Three charges in a plane, odd under reflection: a lower bound from the local energy, built term by term

Particles 1, 2 and 3 move in the xy plane with masses 1, 10 and 2 and charges −1, −1 and 4, and their centre of mass is at rest. The distances of 1 and 2 from 3 are a and b, and from each other u. Throughout, ∇² stands for Σ∇ᵢ²/mᵢ and ∇f·∇g for Σ∇ᵢf·∇ᵢg/mᵢ, summed over the moving particles. E is the lowest level with orbital angular momentum 0 whose spatial wave function is odd under y → −y. In units with ħ = 1, in which the Coulomb energy of unit charges at unit distance is 1,
  H = −∇²/2 + V, with V = −4/a − 4/b + 1/u.
A large variational calculation gives E ≈ −7.61083 (computed), and the continuum for this symmetry starts at −160/27 (the symmetry rules out s orbitals). The task is to prove a lower bound without a basis set.

The configurations are |a − b| ≤ u ≤ a + b. The cosines of the triangle's angles at 1, 2 and 3 are c₁ = (a² + u² − b²)/(2au), c₂ = (b² + u² − a²)/(2bu) and c = (a² + b² − u²)/(2ab). The Cartesian coordinates x₁, y₁, x₂, y₂ are measured from 3. The lowest state is unique and has no nodes beyond those that its symmetry forces, so it is χ times a function of a, b and u, where χ = x₁y₂ − y₁x₂. As ∇²χ = 0, ∇²(χf) = χΔf, where Δf = ∇²f + 2∇χ·∇f/χ. Then
  |∇a|² = 3/2, |∇b|² = 3/5, |∇u|² = 11/10, ∇a·∇b = c/2, ∇a·∇u = c₁, ∇b·∇u = c₂/10, Δa = 9/(2a), Δb = 9/(5b), Δu = 33/(10u).

The local energy of φ = χ exp(−S) is
  W = Hφ/φ = V + ΔS/2 − |∇S|²/2.
For any state ψ of this form, integration by parts gives ⟨ψ|H − W|ψ⟩ = ∫|∇ψ − ψ∇φ/φ|²/2 ≥ 0, so E ≥ inf W (Barta's inequality). Here S must be finite inside the region. It may have cusps, but no kink across a surface, which would add a delta function to W. W is concave in the coefficients of S, so optimizing them is a convex problem with one constraint for each configuration, and only a few constraints are active. Adding a multiple of f to S changes W at the rate Δf/2 − ∇S·∇f. It can raise the best bound by at most its coefficient times the sum of these rates, weighted by the active constraints' Lagrange multipliers. Limits are for ε → 0⁺. Where W diverges, the constraint is that its leading coefficient is not negative, and the rates are those of that coefficient. The rates use the printed coefficients. Multipliers and optimized values are only computed. The multipliers add up to 1, apart from those where W diverges, and negligible ones are left out. “Proved” means that W ≥ the bound, with its denominators cleared, was verified rigorously for all configurations by Bernstein subdivision. Proved bounds are rounded down, and the gaps and their percentages come from the bounds and E as printed.

Start with S = αa + βb + γu, for which
  W = (9α − 16)/(4a) + (9β − 40)/(10b) + (33γ + 20)/(20u) − 3α²/4 − 3β²/10 − 11γ²/20 − αβc/2 − αγc₁ − βγc₂/10.
With γ = 0, β = 4.45 and α = 1.8, E ≥ −12.4 is proved, which leaves a gap of 4.8 to the computed E.
At the optimum, the active constraints are:
  (1) a = 1/ε + 1, b = 1, u = 1/ε (particle 1 far away, in line on the same side of 3): W → −0.75α² − 0.5αβ − αγ − 0.3β² + 0.1βγ − 0.55γ² + 0.9β − 4, multiplier 0.5
  (2) a = 1, b = 1/ε + 1, u = 1/ε (particle 2 far away, in line on the same side of 3): W → −3α²/4 − αβ/2 + αγ − 3β²/10 − βγ/10 − 11γ²/20 + 9α/4 − 4, multiplier 0.5
  (3) a = 1 + ε, b = ε, u = 1 (particle 2 at 3, in line on the same side of 3): εW → 0.9β − 4, multiplier 3.5
  (4) a = ε, b = 1 + ε, u = 1 (particle 1 at 3, in line on the same side of 3): εW → 9α/4 − 4, multiplier 1.7
Constraint (1) lies on a = 1/ε + ℓ, b = ℓ, u = 1/ε for some ℓ, where
  W → (9β − 40)/(10ℓ) − 3(α + β/3 + 2γ/3)²/4 − 13(β − γ)²/60.

Each new term comes from a scan of simple ones, with constants sized from the variational wave function. Every candidate in turn is added, with all the coefficients roughly optimized, and one is picked by how much of the gap it closes, with a penalty for a long Δf. The other candidates shown are sampled afterwards, favouring those that gain, but leaving out any that beat it or nearly tie. Pairs of the candidates shown are tried too, though some may be skipped. A pair is kept only if it looks clearly better than those tried that include the term picked and have no tiny coefficient. The search also tries dropping a term that it added earlier, or changing any constant in it. These tries are reported only when they are adopted.

Round 1. About 190 candidates are tried for a term δf, including these:
  f = b²/(a + u), Δf = 24/(5(a + u)) − 9b²/(2a(a + u)²) − 33b²/(10u(a + u)²) − 2b(5c + c₂)/(5(a + u)²) + 2b²(13 + 10c₁)/(5(a + u)³).
  f = 1/(3 + a + u), Δf = −9/(2a(3 + a + u)²) − 33/(10u(3 + a + u)²) + 2(13 + 10c₁)/(5(3 + a + u)³).
  f = ab/(a + b), Δf = (18a⁴ + 16a³b + 25ab³ − 10abu² + 45b⁴)/(10ab(a + b)³).
  f = ln(10 + a² + b² + u²), Δf = 2(640 + 35a² + 62b² + 47u²)/(5(10 + a² + b² + u²)²).
With all the coefficients optimized again:
  f | rates at (1), (2), (3), (4) | weighted sum | best δ | bound
  b²/(a + u) | 0, −5.8, 0, −2.3 | −6.8 | −0.15 | −11.6
  1/(3 + a + u) | 0, 0, 0, −0.14 | −0.24 | no gain (meaning under about 1% of what is left to gain)
  ab/(a + b) | −2.7, −2.7, 0.9, 2.3 | 4.4 | 0.29 | −11.4
  ln(10 + a² + b² + u²) | 0, 0, 0, 0 | 0 | no gain
Keep ab/(a + b), so that S = αa + βb + γu + δab/(a + b).
With δ = 0.3, γ = 0.3, β = 4.15 and α = 1.52, E ≥ −11.5 is proved, which leaves a gap of 3.9.
At the optimum, the active constraints are:
  (1) a = 1/ε² + 1/ε, b = 1/ε, u = 1/ε² (both far away, in line on the same side of 3): W → −3α²/4 − αβ/2 − αγ − αδ/2 − 3β²/10 + βγ/10 − 3βδ/5 − 11γ²/20 + γδ/10 − 3δ²/10, multiplier 1
  (2) a = 1 + ε, b = ε, u = 1 (particle 2 at 3, in line on the same side of 3): εW → 0.9β + 0.9δ − 4, multiplier 2.4
  (3) a = 0.634ε, b = ε, u = 1.634ε (both at 3, in line on opposite sides of 3): the coefficient of 1/ε in W, multiplier 1.3

Round 2. About 190 candidates are tried for a term ηf, including these:
  f = 1/(2 + a + b), Δf = −9/(2a(2 + a + b)²) − 9/(5b(2 + a + b)²) + (21 + 10c)/(5(2 + a + b)³).
  f = a²/(5 + b + u)², Δf = 12/(5 + b + u)² − 18a²/(5b(5 + b + u)³) − 33a²/(5u(5 + b + u)³) − 4a(c + 2c₁)/(5 + b + u)³ + 3a²(17 + 2c₂)/(5(5 + b + u)⁴).
  f = 1/(0.5 + a + b), Δf = −9/(2a(0.5 + a + b)²) − 9/(5b(0.5 + a + b)²) + (21 + 10c)/(5(0.5 + a + b)³).
  f = ln(0.2 − a + b + u), Δf = −9/(2a(0.2 − a + b + u)) + 9/(5b(0.2 − a + b + u)) + 33/(10u(0.2 − a + b + u)) − (16 − 5c − 10c₁ + c₂)/(5(0.2 − a + b + u)²).
  f = (u − a)/(1 + a + u), Δf = −9/(2a(1 + a + u)) + 33/(10u(1 + a + u)) − 9(u − a)/(2a(1 + a + u)²) − 33(u − a)/(10u(1 + a + u)²) + 4/(5(1 + a + u)²) + 2(13 + 10c₁)(u − a)/(5(1 + a + u)³).
  f = ln(1 + (a − b)²), Δf = 9(a − b)/(a(1 + (a − b)²)) − 18(a − b)/(5b(1 + (a − b)²)) + (21 − 10c)/(5(1 + (a − b)²)) + 2(10c − 21)(a − b)²/(5(1 + (a − b)²)²).
With all the coefficients optimized again:
  f | rates at (1), (2), (3) | weighted sum | best η | bound
  1/(2 + a + b) | 0, −0.1, −1.1 | −1.7 | −3.9 | −8.5
  a²/(5 + b + u)² | 0, −0.0083, 0 | −0.020 | no gain
  1/(0.5 + a + b) | 0, −0.4, −18 | −24 | −0.78 | −8.6
  ln(0.2 − a + b + u) | 0, 4.5, −8.2 | 0.14 | no gain
  (u − a)/(1 + a + u) | 0, 0, −2.5 | −3.3 | −1.7 | −9.0
  ln(1 + (a − b)²) | 0, −0.9, 0 | −2.2 | no gain
Keep 1/(2 + a + b), so that S = αa + βb + γu + δab/(a + b) + η/(2 + a + b).
With η = −4, δ = 1.5, γ = 1, β = 3.3 and α = 0.36, E ≥ −8.51 is proved, which leaves a gap of 0.90.
At the optimum, the active constraints are:
  (1) a = 1.453, b = 0.273, u = 1.18 (in line on the same side of 3): multiplier 0.53
  (2) a = 0.415, b = 0.434, u = 0.669 (104° apart as seen from 3): multiplier 0.47

Round 3. About 190 candidates are tried for a term ζf, including these:
  f = u(a − b)/(0.5 + a + b).
  f = ln(0.5 + b² + u²), Δf = 8(17 + a² + 27b² + 22u²)/(5(1 + 2b² + 2u²)²).
  f = ln(0.5 + a² + b²), Δf = 8(21 + 22a² + 31b² + 5u²)/(5(1 + 2a² + 2b²)²).
  f = ln(1 + b²), Δf = 24/(5(1 + b²)) − 12b²/(5(1 + b²)²).
  f = ln(5 + b² + u²), Δf = 2(170 + a² + 27b² + 22u²)/(5(5 + b² + u²)²).
One more from the sample is left out, because its weighted sum of rates is unreliable.
With all the coefficients optimized again:
  f | rates at (1), (2) | weighted sum | best ζ | bound
  u(a − b)/(0.5 + a + b) | −0.41, 2.0 | 0.72 | 0.15 | −8.41
  ln(0.5 + b² + u²) | 0.25, 0.30 | 0.27 | 0.44 | −8.42
  ln(0.5 + a² + b²) | −3.2, 4.4 | 0.37 | 0.12 | −8.45
  ln(1 + b²) | 0.61, 0.092 | 0.37 | 0.60 | −8.33
  ln(5 + b² + u²) | 0.24, 0.22 | 0.23 | 2.3 | −8.16
Keep ln(5 + b² + u²), so that S = αa + βb + γu + δab/(a + b) + η/(2 + a + b) + ζ ln(5 + b² + u²).
With ζ = 2.3, η = −5.5, δ = 2, γ = 0.4, β = 2.49 and α = 0.14, E ≥ −8.18 is proved, which leaves a gap of 0.57.
At the optimum, the active constraints are:
  (1) a = 1.662, b = 0.295, u = 1.573 (68° apart as seen from 3): multiplier 0.5
  (2) a = 0.52, b = 0.27, u = 0.578 (88° apart as seen from 3): multiplier 0.35
  (3) a = 0.5, b = 1.85, u = 1.45 (32° apart as seen from 3): multiplier 0.15

Round 4. About 180 candidates are tried for a term κf, including these:
  f = ln(5 + a² + b²), Δf = 84/(5(5 + a² + b²)) − 6a²/(5 + a² + b²)² − 12b²/(5(5 + a² + b²)²) − 4abc/(5 + a² + b²)².
  f = b²/(1 + a + u), Δf = 24/(5(1 + a + u)) − 9b²/(2a(1 + a + u)²) − 33b²/(10u(1 + a + u)²) − 2b(5c + c₂)/(5(1 + a + u)²) + 2b²(13 + 10c₁)/(5(1 + a + u)³).
  f = ln(1 + a² + u²), Δf = 2(52 + 27a² + 10b² + 31u²)/(5(1 + a² + u²)²).
  f = abu/(1 + a + b + u)³.
  f = (a − b)²/(0.5 + u), Δf = 9(a − b)/(a(0.5 + u)) − 18(a − b)/(5b(0.5 + u)) + (21 − 10c)/(5(0.5 + u)) − 33(a − b)²/(10u(0.5 + u)²) + 2(a − b)(c₂ − 10c₁)/(5(0.5 + u)²) + 11(a − b)²/(5(0.5 + u)³).
  f = bu/(10 + a + b + u).
  f = bu/(1 + a + b + u).
With all the coefficients optimized again:
  f | rates at (1), (2), (3) | weighted sum | best κ | bound
  ln(5 + a² + b²) | −0.55, 0.79, −0.79 | −0.12 | −0.51 | −8.11
  b²/(1 + a + u) | 0.20, 0.45, −3.9 | −0.33 | −0.52 | −8.10
  ln(1 + a² + u²) | −1.5, 2.3, 1.6 | 0.30 | 0.14 | −8.13
  abu/(1 + a + b + u)³ | −0.0033, −0.0082, 0.00064 | −0.0044 | −12 | −8.12
  (a − b)²/(0.5 + u) | −1.8, 2.1, −5.3 | −0.96 | −0.33 | −7.94
  bu/(10 + a + b + u) | 0.0109, 0.0462, −0.146 | −0.00028 | no gain
  bu/(1 + a + b + u) | 0.031, 0.076, −0.39 | −0.016 | no gain
Keep (a − b)²/(0.5 + u), so that S = αa + βb + γu + δab/(a + b) + η/(2 + a + b) + ζ ln(5 + b² + u²) + κ(a − b)²/(0.5 + u).
With κ = −0.33, ζ = 1.2, η = −2.3, δ = 0.4, γ = 0.54, β = 3.507 and α = 0.88, E ≥ −7.96 is proved, which leaves a gap of 0.35.
At the optimum, the active constraints are:
  (1) a = 0.71, b = 0.203, u = 0.679 (73° apart as seen from 3): multiplier 0.45994
  (2) a = 0.81, b = 1.15, u = 1.2 (73° apart as seen from 3): multiplier 0.41
  (3) a = 1.615, b = 0.379, u = 1.524 (69° apart as seen from 3): multiplier 0.13
  (4) a = 0.1, b = 0.1, u = 0.2 (in line on opposite sides of 3): multiplier 0.00006
  (5) a = 0.3ε, b = ε, u = 1.3ε (both at 3, in line on opposite sides of 3): εW → 7.5α + 0.9β + 33γ/26 + 80013δ/21970 − 2.1η − 646/39, multiplier 0.0089

Round 5. About 180 candidates are tried for a term νf, including these:
  f = b²/(1 + b), Δf = 24/(5(1 + b)) − 21b/(5(1 + b)²) + 6b²/(5(1 + b)³).
  f = (u − a)²/(1 + b)², Δf = −9(u − a)/(a(1 + b)²) + 33(u − a)/(5u(1 + b)²) + 2(13 − 10c₁)/(5(1 + b)²) − 18(u − a)²/(5b(1 + b)³) + 4(5c − c₂)(u − a)/(5(1 + b)³) + 18(u − a)²/(5(1 + b)⁴).
  f = abu/(1 + a + b + u)³.
  f = (a − b)²/(1 + u), Δf = 9(a − b)/(a(1 + u)) − 18(a − b)/(5b(1 + u)) + (21 − 10c)/(5(1 + u)) − 33(a − b)²/(10u(1 + u)²) + 2(a − b)(c₂ − 10c₁)/(5(1 + u)²) + 11(a − b)²/(5(1 + u)³).
  f = b²/(10 + a + u)², Δf = 24/(5(10 + a + u)²) − 9b²/(a(10 + a + u)³) − 33b²/(5u(10 + a + u)³) − 4b(5c + c₂)/(5(10 + a + u)³) + 6b²(13 + 10c₁)/(5(10 + a + u)⁴).
  f = (b − u)²/(3 + a)², Δf = 18(b − u)/(5b(3 + a)²) − 33(b − u)/(5u(3 + a)²) + (17 − 2c₂)/(5(3 + a)²) − 9(b − u)²/(a(3 + a)³) + 4(2c₁ − c)(b − u)/(3 + a)³ + 9(b − u)²/(3 + a)⁴.
With all the coefficients optimized again:
  f | rates at (1), (2), (3), (4), (5) | weighted sum | best ν | bound
  b²/(1 + b) | 0.86, −1.4, 0.046, 1.7, 0 | −0.17 | −0.23 | −7.92
  (u − a)²/(1 + b)² | 0.45, 0.41, 0.26, −2.4, 0 | 0.41 | 0.29 | −7.85
  abu/(1 + a + b + u)³ | 0.013, −0.023, −0.018, 0.14, 0 | −0.0058 | −14 | −7.91
  (a − b)²/(1 + u) | −0.068, 0.35, −0.46, 2.6, 0 | 0.053 | 0.13 | −7.94
  b²/(10 + a + u)² | 0.0098, −0.024, 0.0020, 0.019, 0 | −0.0051 | −16 | −7.90
  (b − u)²/(3 + a)² | 0.022, 0.12, 0.057, 0.091, 0 | 0.067 | 1.2 | −7.90
Keep (u − a)²/(1 + b)², so that S = αa + βb + γu + δab/(a + b) + η/(2 + a + b) + ζ ln(5 + b² + u²) + κ(a − b)²/(0.5 + u) + ν(u − a)²/(1 + b)².
With ν = 0.3, κ = −0.4, ζ = 1.4, η = −3, δ = 0.3, γ = 0.48, β = 3.42 and α = 0.855, E ≥ −7.86 is proved, which leaves a gap of 0.25.

In all, S = 0.855a + 3.42b + 0.48u + 0.3ab/(a + b) − 3/(2 + a + b) + 1.4 ln(5 + b² + u²) − 0.4(a − b)²/(0.5 + u) + 0.3(u − a)²/(1 + b)²
gives E ≥ −7.86. The gap is 5.2% of the first one, and 15% of the binding energy. Optimized, all the terms give −7.85, and leaving out one that was added earlier would give:
  without ab/(a + b): −7.95
  without 1/(2 + a + b): −10.7
  without ln(5 + b² + u²): −8.14
  without (a − b)²/(0.5 + u): −8.12